A biaxial molecular magnet of spin 7/2 in a field along its medium axis: bounds from sums of squares

A giant spin has the anisotropy D S_z² + E′(S_x² − S_y²), with D = −1 and E′ = −0.3, so that z is its easy axis and y its hard one. The Zeeman field is (2, 0, 0). On the 8 states of S = 7/2, with [S_x, S_y] = iS_z,
H = −0.3 S_x² + 0.3 S_y² − S_z² − 2 S_x.
Bound the lowest eigenvalue E.

Bounds are rounded outwards (lower ones down, upper ones up). Gaps and percentages come from the printed numbers, unless stated otherwise.

A coherent state along the unit vector n has ⟨S_x²⟩ = 10.5 n_x² + 1.75, so ⟨H⟩ = −3.15 n_x² + 3.15 n_y² − 10.5 n_z² − 7 n_x − 1.75. At n = (0.48, 0, √0.7696), E ≤ −13.916. At the unrounded minimum the curvatures of ⟨H⟩/S are 3.248 and 7.800, so harmonic fluctuations would lower its −13.9167 by (√7.800 − √3.248)²/4, to −14.1620 (uncertified). With m the projection on the unrounded best n, the states m = 5/2 and 3/2 lie 5.52 and 9.52 above m = 7/2, and |⟨7/2|H|3/2⟩| ≈ 1.74. Mixing m ≥ 3/2 gives E ≤ −14.2295 and m ≥ −1/2 gives E ≤ −14.2986.

Berezin–Lieb. H is an integral over coherent-state projectors, which resolve the identity, of a function found by S_x → 4.5 n_x and S_x² → 4.5·5 n_x² − 2.25. So E is at least that function's minimum on the sphere. The function is −6.75 n_x² + 6.75 n_y² − 22.5 n_z² − 9 n_x + 2.25. Adding 22.5 (n² − 1) and completing squares, E ≥ 2.25 − 22.5 − 4.5²/15.75 ≥ −21.536.

Real squares. Adding 1 times the Casimir S_x² + S_y² + S_z² = 15.75 gives H + 15.75 = 0.7 S_x² + 1.3 S_y² − 2 S_x. Completing each square, E ≥ −15.75 − 1²/0.7 ≥ −17.179. Equality would need the sharp values S_x ≈ 1.43 and S_y = 0, against ΔS_y ΔS_z ≥ |⟨S_x⟩|/2 ≈ 0.715.

Complex squares are positive too, and bring in the commutators:
A = 0.703 S_x − 0.97, A†A = 0.494209 S_x² − 1.36382 S_x + 0.9409,
B = 0.003 S_z − 0.06 iS_y, B†B = 0.0036 S_y² + 0.000009 S_z² − 0.00018 S_x.
With 1.003 times the Casimir,
H + 15.79725 = 0.703 S_x² + 1.303 S_y² + 0.003 S_z² − 2 S_x = A†A/0.703 + B†B/0.003 + r S_y² − 0.97²/0.703,
where r = 1.303 − 0.06²/0.003 ≈ 0.10 > 0. So E ≥ −15.79725 − 0.97²/0.703 ≥ −17.136.

Diagonalization gives E ≤ −14.589717, which is about 0.673 below the best coherent state's −13.9167. Gaps are shares of that 0.673. The ground state's unrounded moments give ⟨A†A/0.703⟩ ≈ 1.9, ⟨B†B/0.003⟩ ≈ 0.55 and ⟨r S_y²⟩ ≈ 0.056. The harmonic estimate is too high by 64%. The best sums of squares of polynomials of degree d in the spin give these bounds, beside the (uncertified) moments of their dual solutions. Each row has its own certificate, which isn't printed, so d = 1 can beat the rounded squares above.
d | operators | E ≥ | gap | ⟨S_x²⟩ | ⟨S_y²⟩ | ⟨S_z²⟩ | ⟨S_x⟩ | time
1 | 4 | −17.132119 | 378% | 1.89 | 0.03 | 13.82 | 1.38 | 20 ms
2 | 9 | −14.611396 | 3.2% | 6.67 | 0.54 | 8.54 | 2.11 | 50 ms
3 | 16 | −14.589850 | 0.020% | 6.78 | 0.54 | 8.43 | 2.15 | 0.1 s
4 | 25 | −14.589718 | 0.00015% | 6.78 | 0.54 | 8.42 | 2.15 | 0.3 s
exact | – | −14.589718 | – | 6.78 | 0.54 | 8.42 | 2.15 | –

For other spins, with the linear terms multiplied by S/3.5, the energy, that scale and each method's gap are below. The row S = 7/2 uses the figures above, and the others unrounded ones.
S | E ≤ | scale | Berezin–Lieb | real squares | d = 1 | d = 2
7/2 | −14.589 | 0.673 | 1032% | 385% | 378% | 3.2%
7 | −55.837 | 0.683 | 1982% | 860% | 852% | 25%
14 | −220.787 | 1.08 | 2431% | 1114% | 1109% | 19%